Raising a 2-RDM bound without knowing the answer: 6 electrons in 5 orbitals of ethylene beside the allyl anion, 2.40 Å apart

Ethylene beside the allyl anion, stacked in parallel 2.40 Å apart (atoms 1 to 6 are the first one's). Bond lengths in Å: C1–C2 1.32; C8–C9 1.37. We keep 6 electrons in 5 localized RHF/6-31G orbitals, and freeze the other 34. Filled in the mean field: 1 = σ(C1–C2), 2 = π(C1–C2), 3 = π(C8–C9). Empty: 4 = π*(C1–C2), 5 = σ*(C1–C2).

H = Σ h_pq E_pq + ½ Σ (pq|rs)(E_pq E_rs − δ_qr E_ps), where E_pq = a_p†a_q + b_p†b_q, and a and b annihilate up and down electrons. Our bounds are for this finite model, defined by these rounded integrals, with h_pq = h_qp, (pq|rs) = (qp|rs) = (rs|pq) and all others zero. Repulsion integrals under 2 were replaced by their mean field. All energies are in millihartree.
h11 = −2839, h22 = −2020, h33 = −1400, h44 = −1682, h55 = −1494, h12 = 50, h13 = −14, h14 = 8, h15 = −21, h23 = 72, h24 = −40, h25 = 6, h34 = 134, h35 = −14, h45 = 33
(11|11) = 760, (11|22) = 519, (11|33) = 217, (11|44) = 494, (11|55) = 679, (22|22) = 459, (22|33) = 215, (22|44) = 446, (22|55) = 500, (33|33) = 445, (33|44) = 235, (33|55) = 213, (44|44) = 457, (44|55) = 498, (55|55) = 659
(12|12) = 65, (14|14) = 23, (15|15) = 143, (23|23) = 8, (24|24) = 129, (25|25) = 28, (34|34) = 26, (45|45) = 39
(11|12) = −5, (11|13) = −6, (11|34) = −58, (11|35) = 4, (22|23) = −2, (22|34) = −51, (22|35) = 2, (22|45) = 3, (33|12) = −22, (33|14) = −4, (33|15) = 11, (33|23) = −9, (33|24) = 20, (33|25) = −3, (33|34) = 52, (33|35) = 2, (33|45) = −12, (44|12) = −5, (44|13) = −2, (44|34) = −46, (44|35) = 3, (55|12) = −4, (55|13) = −6, (55|34) = −59, (55|35) = 3, (55|45) = 2
(12|23) = 4, (12|34) = −2, (12|35) = −8, (12|45) = 46, (13|14) = −4, (13|25) = −4, (14|25) = 25, (15|23) = −21, (15|24) = 104, (15|25) = −2, (15|34) = 4, (15|35) = −3, (23|24) = −28, (23|45) = 2, (24|34) = 6, (24|35) = −2, (35|45) = −7

We want a good lower bound on the energy E of the lowest singlet, and will compare with a trial state only at the end. The variational 2-RDM (two-electron reduced density matrix) lower bound, or bootstrap, is a semidefinite program. Its unknowns are the one- and two-body moments (expectation values), and it minimizes ⟨H⟩ under conditions that the true state meets. The moments that it finds, the minimizer, need not be those of any state. They can be taken real, and averaged over spin rotations. We start with the sum rules ⟨N⟩ = 6, ⟨E_pq N⟩ = 6⟨E_pq⟩ and ⟨S²⟩ = 0, and with ⟨O†O⟩ ≥ 0 for every O that removes two electrons (the P condition), adds two (Q) or moves one (G). At each step we try further conditions, going on to larger ones, up to a limit, if none gains much. We shortlist them by their results, and from that list keep the cheapest that gains at least two thirds as much as the best.

For orbital 1, say, α1 = a1†a1, β1 = b1†b1, α1′ = 1 − α1, n1 = E11, m1 = 2 − n1, S1 is its spin, and z1 and s1 project on zero and single occupation. Numbers are computed in floating point unless they are called proved. Proved bounds are rounded outwards. Unproved energies and gains can be off by 1 in their last digit, as we round them so that they add up. Working uses the printed numbers, an expectation value given without working uses the unrounded moments, and a 0 may be a small number rounded.

Step 1. P, Q and G give −7243.150. We show a few of the moments, rounded, in units of 10⁻⁴.
moment | meaning | minimizer
n4 | electrons in π*(C1–C2) | 661
m2 | holes in π(C1–C2) | 642
n5 | electrons in σ*(C1–C2) | 140
m2n4 | holes in π(C1–C2) times electrons in π*(C1–C2) | 1224
m1n5 | holes in σ(C1–C2) times electrons in σ*(C1–C2) | 208
n4n5 | electrons in π*(C1–C2) times electrons in σ*(C1–C2) | 100
S1·S5 | spin correlation of σ(C1–C2) and σ*(C1–C2) | −41
S4·S5 | spin correlation of π*(C1–C2) and σ*(C1–C2) | −36
S1·S2 | spin correlation of σ(C1–C2) and π(C1–C2) | −34
E42² | a pair from π(C1–C2) to π*(C1–C2) | −3269
E51E42 | electrons from σ(C1–C2) to σ*(C1–C2) and from π(C1–C2) to π*(C1–C2) | −1559
E51² | a pair from σ(C1–C2) to σ*(C1–C2) | −1111

Erdahl's T1 condition is ⟨O†O + OO†⟩ ≥ 0 for any sum O of products of three annihilators. The three-body terms cancel. T2 is like T1, but for products of a creator followed by two annihilators. The negative eigenvalues of the whole T1 matrix, over spin orbitals, add up to −98 in those units, with most weight on products of the orbitals 245 (20%), 124 (19%), 145 (18%) and 125 (15%). Those of T2 add up to −656, led by 4†24 (7%), 2†24 (7%), 4†45 (6%) and 4†14 (5%).

To find the numbered tests, we scan thousands of simple inequalities at the minimizer, and pick a few that it breaks, favouring short ones with a large estimated gain.

(1) The spin of σ(C1–C2) can couple to π*(C1–C2) only while that holds one electron, and S1·S4 is −¾ in a singlet and ¼ in a triplet. So S1·S4 ≤ ¼ s4.
⟨¼ s4 − S1·S4⟩ = ¼(59) − 24 = −9.25, which is impossible.

(2) The spin of σ*(C1–C2) can't pair fully with σ(C1–C2) and π*(C1–C2) at once. They have spin j ≤ 1, and its product with a spin ½ is at least −(j + 1)/2. So S5·(S1 + S4) ≥ −s5.
⟨s5 + S1·S5 + S4·S5⟩ = 71 + (−41) + (−36) = −6, which is impossible.

Braces limit O to some orbitals. Three sets in braces give the orbitals for each of O's three factors. Doublet or quartet limits O to that spin. We can ask that a few orbitals have a positive reduced density matrix, with only the electron numbers and spins that the other orbitals can complete. Its higher moments are new unknowns, shared with any other condition on those orbitals.
A condition's cost is its number of Lagrange multipliers: one for an equation or inequality, and r(r + 1)/2 for each spin block with r rows, which makes 1000 for P, Q and G. Its least eigenvalue is that of its matrix at the current minimizer, in the moments' units, with a row for each distinct product of operators. Its gain is the rise in the bound when we add it and solve again. A density matrix has a row for each allowed state. Higher moments are chosen to make the least eigenvalue as large as possible, even where kept conditions share them.
To search for good orbitals for a type of condition, we estimate the gains of many choices, solve with up to three of the most promising, and list the best. Other candidates may just take the orbitals of a numbered test. In all we solve with 22 conditions, and list 10.
condition | cost | least eigenvalue | gain
(1) alone | 1 | – | 0.032
doublet T2 on {1}†{2}{4} | 3 | −8.1 | 0.036
T1 on {1,5} | 3 | −0.08 | 0.000
density matrix of {1,4} | 15 | −4.5 | 0.032
T1 on {5}{1,2}{4,5} | 24 | −6.9 | 0.239
(2) for every choice of orbitals | 30 | – | 0.044
T1 on {1,2,5} | 37 | −4.9 | 0.087
T2 on {1,4}†{1}{2,5} | 46 | −6.9 | 0.182
density matrix of {1,4,5} | 91 | −1.4 | 0.293
quartet T2 on {1,2,3,4,5}†{1,5}{4,5} | 120 | −10 | 0.327
We keep T1 on {5}{1,2}{4,5}, and the bound rises to −7242.911.

Step 2. The unit is now 10⁻⁵. From here on we mostly pick moments that have changed a lot, or that a test below depends on.
moment | meaning | last minimizer | minimizer
z1 | σ(C1–C2) empty | 340 | 304
S1·S4 | spin correlation of σ(C1–C2) and π*(C1–C2) | 239 | 180
S1·S5 | spin correlation of σ(C1–C2) and σ*(C1–C2) | −407 | −421
S2·S4 | spin correlation of π(C1–C2) and π*(C1–C2) | −319 | −374
E52² | a pair from π(C1–C2) to σ*(C1–C2) | −2673 | −3099

The negative eigenvalues of T1 add up to −643, led by 245 (14%), 125 (10%), 115 (10%) and 145 (9%). Those of T2 add up to −4721, led by 4†25 (5%), 2†24 (5%), 2†14 (5%) and 1†35 (4%).

(3) W = 8 S1·S5 + 5 S4·S5 vanishes unless σ*(C1–C2) has an unpaired electron. If only orbital 1 has one too, W ≥ −6, and if only 4 has, W ≥ −15/4. If both have, W is 13/4 in the quartet and −27/4 or ¼ in the doublets. So W ≥ −(27/4) s5.
⟨(27/4) s5 + 8 S1·S5 + 5 S4·S5⟩ = (27/4)(709) + 8(−421) + 5(−314) ≈ −152, which is impossible.

(4) This tests the amplitude for moving two electrons from π(C1–C2) and π*(C1–C2) to σ(C1–C2) and σ*(C1–C2) with the T1 operators u = a1b1a5, v = a1b2a4 and w = b1a2a4, writing (u,v) for ⟨u†v + vu†⟩.
(u,u) = ⟨α1β1α5 + α1′β1′α5′⟩ = ⟨α5 + α1′β1′ − α1′α5 − β1′α5⟩ = 694 + 304 − 639 − 359 = 0
(v,v) = ⟨α1β2α4 + α1′β2′α4′⟩ = ⟨α4 + α1′β2′ − α1′α4 − β2′α4⟩ = 3249 + 317 − 173 − 2848 = 545
(w,w) = ⟨β1α2α4 + β1′α2′α4′⟩ = ⟨α4 + β1′α2′ − β1′α4 − α2′α4⟩ = 3249 + 317 − 293 − 3097 = 176
(u,v) = ⟨a5†b1†b2a4⟩ = −102
(u,w) = ⟨−a1†a5†a4a2⟩ = 47
(v,w) = ⟨−a1†b2†b1a2⟩ = −211
For O = 7u + v − w, (O,O) = 49(0) + 545 + 176 + 14(−102) − 14(47) − 2(−211) = −943, which is impossible.

The stability condition is ⟨[O†, [H, O]]⟩ ≥ 0 for every combination O of the E_pq, which keeps N and S and so can't lower the energy.
We solve with 16 conditions, and list 10.
condition | cost | least eigenvalue | gain
(3) for every choice of orbitals | 60 | – | 0.035
density matrix of {1,4,5} | 91 | −2.1 | 0.146
T2 on {2,5}†{1}{2,3,5} | 99 | −28 | 0.135
(4) for every choice of orbitals | 120 | – | 0.041
quartet T2 on {1,2,3,4,5}†{1,5}{4,5} | 120 | −20 | 0.143
T1 on {1,2,4,5} | 220 | −31 | 0.203
doublet T1 on {1,2}{1,2,3}{3,4,5} | 253 | −41 | 0.199
T1 on {1,2}{1,2,3}{3,4,5} | 281 | −41 | 0.199
doublet T2 on {1,2,3}†{1,2}{4,5} | 300 | −29 | 0.108
stability condition | 325 | – | 0.000
We keep the density matrix of {1,4,5}, and the bound rises to −7242.765.

Step 3. The unit is now 10⁻⁴.
moment | meaning | last minimizer | minimizer
S1·S3 | spin correlation of σ(C1–C2) and π(C8–C9) | −1 | 1
S3·S5 | spin correlation of π(C8–C9) and σ*(C1–C2) | 1 | −2
S4·S5 | spin correlation of π*(C1–C2) and σ*(C1–C2) | −31 | −30
E41E52 | electrons from σ(C1–C2) to π*(C1–C2) and from π(C1–C2) to σ*(C1–C2) | 136 | 164
E51E42 | electrons from σ(C1–C2) to σ*(C1–C2) and from π(C1–C2) to π*(C1–C2) | −1560 | −1585

The negative eigenvalues of T1 add up to −51, led by 145 (13%), 245 (12%), 345 (10%) and 144 (9%). Those of T2 add up to −369, led by 4†25 (6%), 4†24 (6%), 2†24 (5%) and 2†14 (5%).

(5) This tests the amplitude for moving two electrons from σ(C1–C2) and π*(C1–C2) to π(C1–C2) and σ*(C1–C2) with the T1 operators u = a1a4b5, v = a1b4a5, w = a2a5b5 and x = a1b1a2.
(u,u) = ⟨α1α4β5 + α1′α4′β5′⟩ = ⟨α1′ − α1′α4 − α1′β5 + α4β5⟩ = 68 − 18 − 34 + 33 = 49
(v,v) = ⟨α1β4α5 + α1′β4′α5′⟩ = ⟨α1′ − α1′β4 − α1′α5 + β4α5⟩ = 68 − 29 − 63 + 33 = 9
(w,w) = ⟨α2α5β5 + α2′α5′β5′⟩ = ⟨α2′ − α2′α5 − α2′β5 + α5β5⟩ = 313 − 17 − 30 + 32 = 298
(x,x) = ⟨α1β1α2 + α1′β1′α2′⟩ = ⟨1 − α1′ − β1′ − α2′ + α1′β1′ + α1′α2′ + β1′α2′⟩ = 10000 − 68 − 68 − 313 + 30 + 10 + 31 = 9622
(u,v) = ⟨−a4†b5†b4a5⟩ = −20
(u,w) = ⟨a2†a5†a4a1⟩ = −109
(u,x) = ⟨−a4†b5†b1a2⟩ = 501
(v,w) = ⟨−a2†b5†b4a1⟩ = 46
(v,x) = ⟨a5†b4†b1a2⟩ = −209
(w,x) = ⟨a5†b5†b1a1⟩ = −533
For O = 20u − 12v + 8w − x, (O,O) = 400(49) + 144(9) + 64(298) + 9622 − 480(−20) + 320(−109) − 40(501) − 192(46) + 24(−209) − 16(−533) = −1050, which is impossible.

We solve with 14 conditions, and list 7.
condition | cost | least eigenvalue | gain
(5) alone | 1 | – | 0.053
T1 on {1,2,5} | 37 | −0.88 | 0.009
doublet T2 on {4,5}†{1,2}{4,5} | 136 | −0.84 | 0.012
doublet T1 on {1,5}{2,4}{1,2,4,5} | 136 | −2.7 | 0.115
density matrices of all pairs | 150 | −0.14 | 0.001
T2 on {2,4}†{1,5}{2,3,4} | 378 | −3.6 | 0.158
T1 on {1,5}{2,3,4}{1,2,3,4,5} | 510 | −4.5 | 0.241
We keep T1 on {1,5}{2,3,4}{1,2,3,4,5}, and the bound rises to −7242.524.

Step 4.
moment | meaning | last minimizer | minimizer
m2 | holes in π(C1–C2) | 626 | 616
m2n4 | holes in π(C1–C2) times electrons in π*(C1–C2) | 1173 | 1148
S4·S5 | spin correlation of π*(C1–C2) and σ*(C1–C2) | −30 | −33
E41² | a pair from σ(C1–C2) to π*(C1–C2) | −128 | −187
E41E52 | electrons from σ(C1–C2) to π*(C1–C2) and from π(C1–C2) to σ*(C1–C2) | 164 | 157

The negative eigenvalues of T1 add up to −11, led by 155 (14%), 145 (14%), 115 (11%) and 244 (10%). Those of T2 add up to −96, led by 2†24 (7%), 4†24 (7%), 2†35 (5%) and 2†15 (5%).

We solve with 12 conditions, and list 7.
condition | cost | least eigenvalue | gain
density matrices of {1,2,4}, {1,2,5} and {2,3,5} | 273 | −0.10 | 0.043
density matrix of {1,2,4,5} | 475 | −0.25 | 0.209
doublet T1 | 820 | −2.0 | 0.047
T2 on {2,3,4}†{1,5}{2,3,4} | 837 | −0.70 | 0.022
all of T1 | 875 | −2.0 | 0.047
quartet T2 | 1275 | −1.9 | 0.082
doublet T2 on {1,2,4,5}†{1,4,5}{2,4,5} | 1596 | −1.2 | 0.023
We keep the density matrix of {1,2,4,5}, and the bound rises to −7242.315.

Step 5.
moment | meaning | last minimizer | minimizer
m2 | holes in π(C1–C2) | 616 | 612
n5 | electrons in σ*(C1–C2) | 138 | 135
S1·S5 | spin correlation of σ(C1–C2) and σ*(C1–C2) | −44 | −43
E41² | a pair from σ(C1–C2) to π*(C1–C2) | −187 | −211
E51E24 | electrons from σ(C1–C2) to σ*(C1–C2) and from π*(C1–C2) to π(C1–C2) | 339 | 331

The negative eigenvalues of T1 add up to −2, led by 244 (18%), 145 (17%), 155 (14%) and 245 (10%). Those of T2 add up to −19, led by 5†15 (8%), 3†35 (7%), 1†35 (5%) and 1†15 (5%).

T2′ extends T2 by letting each of its two squares add its own single annihilators, on any of the same orbitals, to O.
We solve with 9 conditions, and list 6.
condition | cost | least eigenvalue | gain
density matrices of {1,2,3}, {1,3,4}, {1,3,5} and {2,3,4} | 364 | 0 | 0.006
doublet T1 | 820 | −0.45 | 0.006
all of T1 | 875 | −0.45 | 0.006
doublet T2 on {2,3,4,5}†{4,5}{1,2,3,5} | 1830 | −0.25 | 0.001
T2 on {1,2,3,4,5}†{1,2,5}{1,2,3,4,5} | 6600 | −0.67 | 0.091
T2′ on {2,3,4,5}†{1,2,3,4,5}{1,2,3,4,5} | 6925 | −1.3 | 0.090
We keep T2 on {1,2,3,4,5}†{1,2,5}{1,2,3,4,5}, and the bound rises to −7242.224.

We stop here, as the conditions' gains have become small next to their total so far.

How much is still missing? The bound has risen by 0.926, while the sum of T2's negative eigenvalues, in units of 10⁻⁴, has gone from −656 to −1. But that sum can't see what T2 itself misses, so a small one doesn't mean a small gap. To know, we need an upper bound.
A configuration lists the number of electrons in each orbital. The upper bound comes from a trial state, here the lowest singlet eigenvector, at −7242.218. Its main configurations, with their weights rounded down, are 22200 96.1%, 20220 2.5%, 11211 0.74%, 02202 0.25%, 21120 0.08%, 22020 0.04%. So the gap was 0.932 and is now 0.006, with 99% of it closed.

These five additions cost 7700. Leaving out each addition in turn would lose 0.000, 0.000, 0.000, 0.023 and 0.091. So T1 on {1,5}{2,3,4}{1,2,3,4,5}, for one, could now be dropped. For comparison, P, Q and G would leave 0.265 with all of T1 at a cost of 875, or 0.005 with all of T2′ at a cost of 10455.

For the conditions that we kept, the Lagrange multipliers write H as a constant plus terms with nonnegative expectation values (a sum-of-squares certificate, too long to print). Rounding them and the trial state, checking in exact arithmetic and rounding the result outwards proves −7242.225 ≤ E ≤ −7242.218.
Evaluating the certificate in the trial state shows where the remaining gap is, rounded so as to add up: 0.001 in G, 0.001 in the density matrix of {1,2,4,5} and 0.004 in T2 on {1,2,3,4,5}†{1,2,5}{1,2,3,4,5}. The other conditions have under 0.001 each.